Orientation of ¹³⁹La³⁵Cl in 4 kV/cm and 300 GW/cm²

Treat ¹³⁹La³⁵Cl as a rigid linear rotor with B = 2.793 GHz. A static field of 4 kV/cm acts on its dipole of 3.37 D, and a nonresonant laser of 300 GW/cm², polarized along that field, acts on its polarizability anisotropy of −1.7 Å³ (B3LYP/def2-TZVPPD). The coupling is 0.5034 GHz per D·kV/cm and 0.3163 GHz per Å³·GW/cm². In units of B, rounded, with constants dropped and nuclear spin ignored,

H = J² − 2.43 cos θ + 57.8 cos²θ,

where θ is the angle between axis and field. The angular momentum J has projection M = 0 on the field. Bound the lowest energy E in this sector, and its ⟨cos θ⟩. All claims are about this model, not about experiment.

Bounds, including derived ones and the tabulated min U and max U, are rounded outwards (lower ones down, upper ones up). Slacks come from the printed numbers.

Put c = cos θ and write the state's θ dependence as f(c). Then H takes f to −(1 − c²)f″ + 2cf′ + (−2.43c + 57.8c²)f. Dropping the derivatives gives E ≥ −0.03, from c = 0.021. The field-free state f = 1 has ⟨c⟩ = 0 and ⟨c²⟩ = 1/3, so E ≤ 19.27.

For f = exp(∫W dc) the local energy is

U = −2.43c + 57.8c² + 2cW − (1 − c²)(W′ + W²),

and Barta's inequalities put E between its least and greatest values on [−1, 1]. The least is concave in W, so finding a good polynomial W is a convex problem.

W = 0.17 − 6.6c gives U = 6.5711 + 0.154c − 5.5311c² − 2.244c³ + 43.56c⁴, with minima 6.391 at c = −0.24 and 6.397 at c = 0.27.

W = 0.1672 − 6.767c + 0.1c² − 3.1c³ gives U ≈ 6.73904 − 0.03272c + 1.00123c² + 0.52716c³ − 11.63967c⁴ − 1.77004c⁵ + 32.3554c⁶ − 0.62c⁷ + 9.61c⁸, with minima 6.7385 at c = −0.4, 6.7388 at c = 0.02 and 6.7410 at c = 0.41.

W = 0.16663 − 6.814c + 0.0856c² − 2.95c³ + 0.084c⁴ − 2.6c⁵ gives U ≈ 6.78623 + 0.00289c − 0.22336c² − 0.11476c³ + 4.4712c⁴ + 0.87059c⁵ − 22.11176c⁶ − 1.57555c⁷ + 28.80262c⁸ − 0.50392c⁹ + 8.58706c¹⁰ − 0.4368c¹¹ + 6.76c¹², with minima 6.7835 at c = −0.53, 6.7830 at c = −0.17, 6.7830 at c = 0.19 and 6.7832 at c = 0.55.

In the table, Ritz's upper bound uses a polynomial f of one degree more than W. Degree 25 gives E ≤ 6.79461325, which is 12.5 below the field-free state's energy. Slack is the distance from min U up to that bound, relative to 12.5. The moments are those of the dual optimum, an uncertified distribution on the lowest points of U.

degree of W | min U | slack | max U | Ritz | ⟨c⟩ | ⟨c²⟩ | time
0 | −0.1 | 55% | 61 | 20 | 0.021 | 0.0004 | 20 ms
1 | 6.39 | 3.2% | 47 | 8.6 | 0.024 | 0.066 | 50 ms
2 | 6.39 | 3.2% | 47 | 8.6 | 0.023 | 0.066 | 50 ms
3 | 6.738 | 0.45% | 40 | 6.95 | 0.023 | 0.067 | 80 ms
5 | 6.782 | 0.10% | 35 | 6.8009 | 0.023 | 0.067 | 100 ms
7 | 6.7913 | 0.027% | 31 | 6.79474 | 0.023 | 0.067 | 200 ms
10 | 6.7935 | 0.0089% | 28 | 6.79461412 | 0.023 | 0.067 | 300 ms

The state of degree 25 has ⟨c⟩ = 0.023 and ⟨c²⟩ = 0.067. Altogether 6.7935 ≤ E ≤ 6.79461325, or about 18.98 GHz for ¹³⁹La³⁵Cl. Barta's lower bound is closer than Ritz's upper one at degree 0, 1, 2 and 3. The constant W = 2.43/2 would make U flat, and the bound exact, if the cos²θ coupling were W² ≈ 1.48 in place of −57.8.

E is concave in the coupling x = 2.43 of cos θ, with slope −⟨cos θ⟩. Lower bounds on either side (each from its own W), with the Ritz bound at x (rounded up), therefore enclose the slope. W of degree 0 gives E ≥ −4 at x = −27.57 and E ≥ −5 at 32.43, so (−4 − 7)/30 ≤ ⟨cos θ⟩ ≤ (7 + 5)/30, or −0.37 ≤ ⟨cos θ⟩ ≤ 0.40. W of degree 1 gives E ≥ 6.1 at x = −7.57 and E ≥ 5.6 at 12.43, so (6.1 − 6.8)/10 ≤ ⟨cos θ⟩ ≤ (6.8 − 5.6)/10, or −0.07 ≤ ⟨cos θ⟩ ≤ 0.12. W of degree 10 gives E ≥ 6.7999 at x = 2.13 and E ≥ 6.7862 at 2.73, so (6.7999 − 6.7947)/0.3 ≤ ⟨cos θ⟩ ≤ (6.7947 − 6.7862)/0.3, or 0.017 ≤ ⟨cos θ⟩ ≤ 0.029. The mean dipole of ¹³⁹La³⁵Cl along the field is between 0.057 and 0.098 D.

Gaps and ratios use the printed bounds unless stated. Intermediate decimals and uncertified values are each rounded from full precision. The final lower bound is the table's at degree 10.